Four estimates tested against bounds for hard-core bosons on a graph of five sites and five bonds

The bonds ⟨ij⟩ are 1–2, 1–3, 2–4, 3–4, 4–5. N bosons, at most one to a site, have H = Σ [V nᵢnⱼ − t(bᵢ†bⱼ + bⱼ†bᵢ)]. On which side of the lowest eigenvalue E₀ do the usual estimates from three moments of a state φ fall?
  (a) N = 3; t = 1 on 2–4, 3–4 and 3 elsewhere; V = 4 on 2–4, 3–4 and 1 elsewhere; φ is built from a configuration of lowest energy
  (b) N = 3; t = 1; V = 2; φ is spread over all configurations

Bounds are rounded outwards (lower ones down, upper ones up), while estimates and Ritz values are rounded to the nearest. Percentages come from the rounded numbers as printed.

(a) No off-diagonal element is positive, so by Perron–Frobenius some ground state is nonnegative and has every symmetry. Up to the site permutation (2 3), the amplitudes (with their weights) are ψ₁ on 11100 (1), ψ₂ on 11010 (2), ψ₃ on 11001 (2), ψ₄ on 10011 (1), ψ₅ on 01110 (1), ψ₆ on 01101 (1), ψ₇ on 01011 (2). The weight w counts the configurations that share an amplitude. H is symmetric for the squared norm Σ wψ², and ⟨H⟩ = Σ wψ(Hψ)/Σ wψ². On the amplitudes, H acts as
  (Hψ)₁ = 2ψ₁ − 2ψ₂
  (Hψ)₂ = −ψ₁ + 5ψ₂ − 3ψ₃ − 3ψ₅
  (Hψ)₃ = −3ψ₂ + ψ₃ − ψ₄ − 3ψ₆
  (Hψ)₄ = −2ψ₃ + ψ₄ − 6ψ₇
  (Hψ)₅ = −6ψ₂ + 8ψ₅ − 3ψ₆
  (Hψ)₆ = −6ψ₃ − 3ψ₅ − 2ψ₇
  (Hψ)₇ = −3ψ₄ − ψ₆ + 5ψ₇

φ = (0, 0, 0, 0, 0, 1, 0) has Hφ = (0, 0, −3, 0, −3, 0, −1) and H²φ = (0, 18, −3, 12, −24, 29, −5). Its means of H, H² and H³ are 0, 29, 100, so its energy is η = 0, with variance σ² = 29 and third central moment κ = 100. In the span of φ and Hφ, the Ritz values are η + y ± √(y² + σ²) with y = κ/(2σ²), here 50/29 ± √(2500/841 + 29) ≈ −3.930, 7.379, and φ's squared overlap with the lower state is p = [1 + y/√(y² + σ²)]/2 ≈ 0.652.

For any positive ψ, the lowest level is a weighted average of the entry-by-entry ratios Hψ/ψ, as the overlap of ψ with that nonnegative ground state shows. So the least ratio is a lower bound (Barta), while ⟨H⟩ is an upper bound. ψ = (5, 18, 38, 23, 21, 57, 12) gives Hψ = (−26, −92, −210, −125, −111, −315, −66), with ratios of about −5.2, −5.11, −5.53, −5.43, −5.29, −5.53, −5.5. The least gives E₀ ≥ −105/19 ≥ −5.5264, and ⟨H⟩ = (−130 − 3312 − 15960 − 2875 − 2331 − 17955 − 1584)/(25 + 648 + 2888 + 529 + 441 + 3249 + 288) ≤ −5.4718.

Hence −5.5264 ≤ E₀ ≤ −5.4718, a gap of 1.0% of the trial energy's depth below the best unsymmetrized configuration (at 0). Numerically (uncertified) E₀ ≈ −5.4737, so the lower bound has 97% of the slack.

Set against that enclosure, the estimates from φ (with the Ritz values and p unrounded) are
  Weinstein, η − σ: −5.385, above E₀
  Temple, η − σ²/(β − η) with the upper Ritz value for β: −3.930, above E₀
  Davidson, which multiplies the lower Ritz value's gain on η by 2 − p: −5.296, above E₀
  connected moments, η − σ⁴/κ: −8.410, below E₀
Temple's formula has returned the lower Ritz value, an upper bound: it needs a β that is at most the second level. Weinstein's interval η ± σ always holds some level, but here not the lowest.

(b) Now
  (Hψ)₁ = 4ψ₁ − 2ψ₂
  (Hψ)₂ = −ψ₁ + 4ψ₂ − ψ₃ − ψ₅
  (Hψ)₃ = −ψ₂ + 2ψ₃ − ψ₄ − ψ₆
  (Hψ)₄ = −2ψ₃ + 2ψ₄ − 2ψ₇
  (Hψ)₅ = −2ψ₂ + 4ψ₅ − ψ₆
  (Hψ)₆ = −2ψ₃ − ψ₅ − 2ψ₇
  (Hψ)₇ = −ψ₄ − ψ₆ + 4ψ₇

φ = (1, 1, 1, 1, 1, 1, 1) has Hφ = (2, 1, −1, −2, 1, −5, 2) and H²φ = (6, 2, 4, −6, 7, −3, 15). Its means of H, H² and H³ are 0/10, 46/10, 102/10, so η = 0, with σ² = 23/5 and κ = 51/5. The Ritz values are 51/46 ± √(2601/2116 + 23/5) ≈ −1.306, 3.523, and p ≈ 0.730.

ψ = (3, 8, 24, 22, 13, 56, 14) gives Hψ = (−4, −8, −38, −32, −20, −89, −22), with ratios of about −1.33, −1, −1.58, −1.45, −1.54, −1.59, −1.57. The least gives E₀ ≥ −89/56 ≥ −1.5893, and ⟨H⟩ = (−12 − 128 − 1824 − 704 − 260 − 4984 − 616)/(9 + 128 + 1152 + 484 + 169 + 3136 + 392) = −4264/2735 ≤ −1.5590.

Hence −1.5893 ≤ E₀ ≤ −1.5590, a gap of 1.9% of the trial energy's depth below the best unsymmetrized configuration (at 0). Numerically E₀ ≈ −1.5612, so the lower bound has 93% of the slack.

Set against that enclosure, the estimates from φ (with the Ritz values and p unrounded) are
  Weinstein: −2.145, below E₀
  Temple: −1.306, above E₀
  Davidson: −1.659, below E₀
  connected moments: −2.075, below E₀